Exactly solvable pieces for the spin-1/2 Heisenberg model on a modulated square-octagon lattice, J = (2/3, 1/3, 1)

Spins 1/2 sit on an infinite square-octagon lattice with a periodic pattern of couplings. Its 2D cell has eight sites (A1 to A8), and A6(0,−1) is A6 shifted by (0,−1) cells. Each cell's twelve bonds form three symmetry classes:
class 1, J₁ = 2/3: A1–A8, A2–A3, A4–A5, A6–A7 (making dimers)
class 2, J₂ = 1/3: A1–A6, A2–A4, A3–A5, A7–A8 (making dimers)
class 3, J₃ = 1: A1–A2, A3–A6(0,−1), A4–A8(−1,0), A5–A7(−1,−1) (making dimers)
H = Σ J Sᵢ·Sⱼ counts each bond once, with ħ = 1. Bound the ground-state energy per site, e.

Decimal bounds are rounded outwards (lower ones down, upper ones up). Gaps and percentages come from the printed numbers.

Let cₖ be the mean of ⟨S·S⟩ over class k. The classes have 1/2, 1/2 and 1/2 bonds per site, so e = (1/3)c₁ + (1/6)c₂ + (1/2)c₃. An operator inequality on a small piece, averaged over its symmetry copies, constrains c₁, c₂ and c₃ in any state. Minimizing e under such constraints gives a lower bound. A piece's sites are numbered as listed, and a sum of spins shares its letter with its quantum number.

Single bonds allow −3/4 ≤ c₁, c₂, c₃ ≤ 1/4, so e ≥ −3/4, with the optimum c = (−3/4, −3/4, −3/4).

Stars.
(a) On the two-arm star {A1, A2, A6}, K = S₂+S₃ and T = S₁+K give S₁·K = (1/2)T(T+1) − (1/2)K(K+1) − 3/8, with minimum −1 at (K, T) = (1, 1/2) (next 0 at (0, 1/2), then 1/2 at (1, 3/2)). Its bonds 1–3 (class 2) and 1–2 (class 3) give c₂ + c₃ ≥ −1, which the last optimum's −3/2 violates.
(b) The two-arm star {A1, A2, A8} has the levels of (a). Its bonds 1–3 (class 1) and 1–2 (class 3) give c₁ + c₃ ≥ −1, which the last optimum's −3/2 violates.
By (a) and (b), e = (1/6)(c₂ + c₃) + (1/3)(c₁ + c₃) ≥ −1/6 − 1/3 = −1/2, now at c = (−1/4, −1/4, −3/4).

Complete multipartite pieces.
(c) On the square {A1, A7, A6, A8} (opposite corners first), K = S₁+S₂, L = S₃+S₄ and T = K+L give K·L = (1/2)T(T+1) − (1/2)L(L+1) − (1/2)K(K+1), with minimum −2 at (K, L, T) = (1, 1, 0) (next −1 at (1, 1, 1)). Its bonds 1–4, 2–3 (class 1) and 1–3, 2–4 (class 2) give 2c₁ + 2c₂ ≥ −2, which the last optimum's −1 satisfies.
They gain nothing, as c = (−1/4, −1/4, −3/4) still satisfies the one inequality kept for these pieces.

Trial states give upper bounds.
Put A2, A5, A6 and A8 down and A1, A3, A4 and A7 up in every cell. Then 4 of 4, 4 of 4 and 4 of 4 bonds are antiparallel, so c = (−1/4, −1/4, −1/4) and e ≤ −1/4 = −0.25.
On each antiparallel bond of class 1 or 3, with i up and j down, now apply exp(−2iθ SˣᵢSʸⱼ), and write s = sin θ, u = cos θ. These gates commute, and a partner of spin S shortens a site's mean spin by u^(2S). Summing 2S over a site's partners gives m = 2. With g = uᵐ⁻¹, a gated bond's ⟨S·S⟩ is multiplied by gᵢgⱼ + s(gᵢ + gⱼ), and any other's by u^(2S) for each partner that its ends don't share:
  c₁ = −(1/4)u² − (1/2)su
  c₂ = −(1/4)u⁴
  c₃ = −(1/4)u² − (1/2)su
At s = 0.48, c ≈ (−0.4029, −0.1481, −0.4029) and e ≤ −0.3604.
Or isolate the bonds {A1, A2}, {A3, A6(0,−1)}, {A4, A8(−1,0)} and {A5, A7(−1,−1)}, repeated in every cell. Rotation-averaged ground states make all other bonds vanish. So e ≤ (−4 × 3/4)/8 = −3/8 = −0.375.

Each row keeps the pieces above it, except in the last column. Gaps run from the exact fractions above to the −3/8 of the product of pieces, relative to its magnitude.
pieces added | inequalities kept for these pieces (the strongest for each left side) | e ≥ | gap | e ≥ from these and single bonds
single bonds | 6 | −0.7500 | 100% | −0.7500
stars | 4 | −0.5000 | 33% | −0.5000
complete multipartite pieces | 1 | −0.5000 | 33% | −0.6667
The last column also rests on:
  for complete multipartite pieces, e = (1/6)c₁ + (1/2)c₃ + (1/12)(2c₁ + 2c₂) ≥ −1/8 − 3/8 − 1/6 = −2/3
Of the inequalities kept in all rows together, two aren't printed above, as no bound in the table needs them.

So −0.5000 ≤ e ≤ −0.3750. The product of pieces, with c = (0, 0, −3/4), leaves slack 1/4 in (a) and 1/4 in (b). Multiplied by 1/6 and 1/3, that is 33% and 67% of the gap of 1/8. With e ≤ −3/8, the inequalities above force c₁ ≤ 0.125; c₂ ≥ −0.688; c₃ ≤ −0.166.

Varying J₂ alone also uses:
  c₁ + c₂ + c₃ ≥ −5/4, from equal weights on the three-arm star {A1, A2, A6, A8}
The bound is then a broken line:
J₂ | optimal c | e ≥
0 to 1 | (−1/4, −1/4, −3/4) | −11/24 − (1/8)J₂
1 to 2 | (−1/4, −3/4, −1/4) | −5/24 − (3/8)J₂